Lowest level of a quantum-well structure with 250 meV barriers

In this cross-section the outer rectangles reach to infinity. The inner columns are 5, 5 and 8 nm wide, and the inner rows, from the top, 6 and 8 nm high.

  1    2    3    4    5
  6    7   [8]  [9]  10
 11  [12] [13] [14] [15]
 16   17  [18]  19   20

Brackets mark the well material, with V = 0 and effective mass m = 0.045. Elsewhere V = 250 meV and m = 0.08. Bound the lowest level E of −∇·c∇ + V in the plane, where c = (38.1/m) meV·nm², and its binding energy below the continuum of the quantum wells. Where is the coarse lower bound's slack?

Bounds, including those on the binding energy, are rounded outwards (lower ones down, upper ones up). Gaps and binding energies come from the printed bounds.

In meV and nm, c = 846.7 in the well and 476.3 outside. Motion along any one column or row costs at least that line's one-dimensional lowest level ε.

line | well widths | ε ≥
column 1, 6, 11, 16 | no well | 250
column 2, 7, 12, 17 | 8 nm | 50.6
column 3, 8, 13, 18 | unbounded | 0
column 4, 9, 14, 19 | 14 nm | 23.4
column 5, 10, 15, 20 | 8 nm | 50.6
row 1, 2, 3, 4, 5 | no well | 250
row 6, 7, 8, 9, 10 | 13 nm | 26.1
row 11, 12, 13, 14, 15 | unbounded | 0
row 16, 17, 18, 19, 20 | 5 nm | 86.6

The outermost lines put the continuum's edge between 50.6960 and 50.6961. With ε as the potential along the other axis, and the smaller c throughout, the adiabatic bound is E ≥ 24.7 by columns and 21.3 by rows. Hard walls around a 13×14 nm rectangle give E ≤ 846.7×365π²/33124 ≤ 92.1, too high to show binding.

Hersch's method gives each shared border its own number p, and adds p∫ψ² over that border to the energy on one side and −p∫ψ² on the other, which changes nothing in total. Each rectangle then separates into intervals with these Robin coefficients at their ends (c∂ψ/∂n + pψ = 0), and E is at least the lowest rectangle's level. The table gives each interval's two coefficients and its ground state, with rounded constants and coordinates measured within the rectangle, and adds up the exact levels, each rounded down.

rectangle | x ends: ground state | y ends: ground state | level ≥
1 | (open, −284): exp(0.596x) | (−144, open): exp(−0.302y) | 250 − 169.4 − 43.6 = 37.0
2 | (284, −278): sinh(0.584x + 2.3) | (−154, open): exp(−0.323y) | 250 − 162.3 − 49.8 = 37.9
3 | (278, −26): sin(0.195x + 0.32) | (−332, open): exp(−0.697y) | 250 + 18.1 − 231.5 = 36.6
4 | (26, 290): sin(0.193(8−x) + 0.31) | (−330, open): exp(−0.693y) | 250 + 17.6 − 228.7 = 38.9
5 | (−290, open): exp(−0.609x) | (−132, open): exp(−0.277y) | 250 − 176.6 − 36.6 = 36.8
6 | (open, −166): exp(0.349x) | (−270, 144): cosh(0.567(6−y) + 0.59) | 250 − 57.9 − 153.3 = 38.8
7 | (166, −256): cosh(0.539x + 0.77) | (−188, 154): cosh(0.395(6−y) + 1.1) | 250 − 138.2 − 74.5 = 37.3
8 | (256, −34): sin(0.166x + 0.50) | (−58, 332): sin(0.127(6−y) + 0.31) | 23.3 + 13.6 = 36.9
9 | (34, 216): sin(0.158(8−x) + 0.55) | (−52, 330): sin(0.135(6−y) + 0.33) | 21.1 + 15.4 = 36.5
10 | (−216, open): exp(−0.454x) | (−234, 132): cosh(0.492(6−y) + 0.64) | 250 − 98.0 − 115.4 = 36.6
11 | (open, −344): exp(0.722x) | (270, 270): sin(0.279y + 0.46) | 250 − 248.5 + 36.9 = 38.4
12 | (344, −114): sinh(0.0161x + 0.040) | (214, 188): cos(0.211y − 0.88) | −0.3 + 37.6 = 37.3
13 | (114, −10): cos(0.138x − 0.77) | (148, 58): cos(0.157y − 0.84) | 16.0 + 20.7 = 36.7
14 | (10, 92): cos(0.110x − 0.11) | (282, 52): sin(0.177y + 0.49) | 10.3 + 26.5 = 36.8
15 | (−92, open): exp(−0.109x) | (318, 234): sin(0.235y + 0.56) | −10.0 + 46.6 = 36.6
16 | (open, −168): exp(0.353x) | (open, −270): exp(0.567y) | 250 − 59.3 − 153.1 = 37.6
17 | (168, −234): cosh(0.493x + 0.90) | (open, −214): exp(0.449y) | 250 − 115.6 − 96.2 = 38.2
18 | (234, 146): cos(0.272x − 0.79) | (open, −148): exp(0.175y) | 62.5 − 25.9 = 36.6
19 | (−146, 8): cosh(0.310(8−x) + 0.054) | (open, −282): exp(0.592y) | 250 − 45.9 − 167.0 = 37.1
20 | (−8, open): exp(−0.0168x) | (open, −318): exp(0.668y) | 250 − 0.2 − 212.4 = 37.4

Hence E ≥ 36.5, set by rectangle 9. Subdividing tightens this. Each row below uses the optimal p on its grid for the lower bound, and Rayleigh–Ritz with piecewise biquadratic functions for the upper one. Those end in exponential tails.

parts per inner side | per open side | numbers p | lower | upper | gap/binding | time
1 | 1 | 31 | 36.86 | 41.66 | 39% | 9 ms
2 | 2 | 142 | 37.85 | 38.56 | 5.7% | 30 ms
4 | 4 | 604 | 38.13 | 38.29 | 1.3% | 70 ms
8 | 8 | 2488 | 38.230 | 38.268 | 0.31% | 0.4 s
16 | 17 | 10676 | 38.2561 | 38.2656 | 0.076% | 2.0 s

It binds by 12.4304 to 12.4400 meV (the table divides by the first), where the adiabatic bound allows 26.0 and the certificate 14.2.

With undivided rectangles, the best p makes all 20 levels equal, and their Lagrange multipliers act as probabilities. On the best trial state the 20 inequalities have a total slack of 38.2656 − 36.86 ≈ 1.4. The shares, uncertified, are:

rectangle | multiplier | trial probability | slack
14 | 32.5% | 33.9% | 7.2%
13 | 19.1% | 19.9% | 6.6%
9 | 15.9% | 15.7% | 4.0%
15 | 11.3% | 10.0% | 7.5%
8 | 7.8% | 8.1% | 2.6%
12 | 5.8% | 5.4% | 4.4%
18 | 3.6% | 2.6% | 7.1%
19 | 1.0% | 1.2% | 19.1%
10 | 0.8% | 0.9% | 23.5%
7 | 0.5% | 0.7% | 9.7%
17 | 0.4% | 0.4% | 5.8%
20 | 0.4% | 0.3% | 0.8%
the other eight together | 0.9% | 0.9% | 1.7%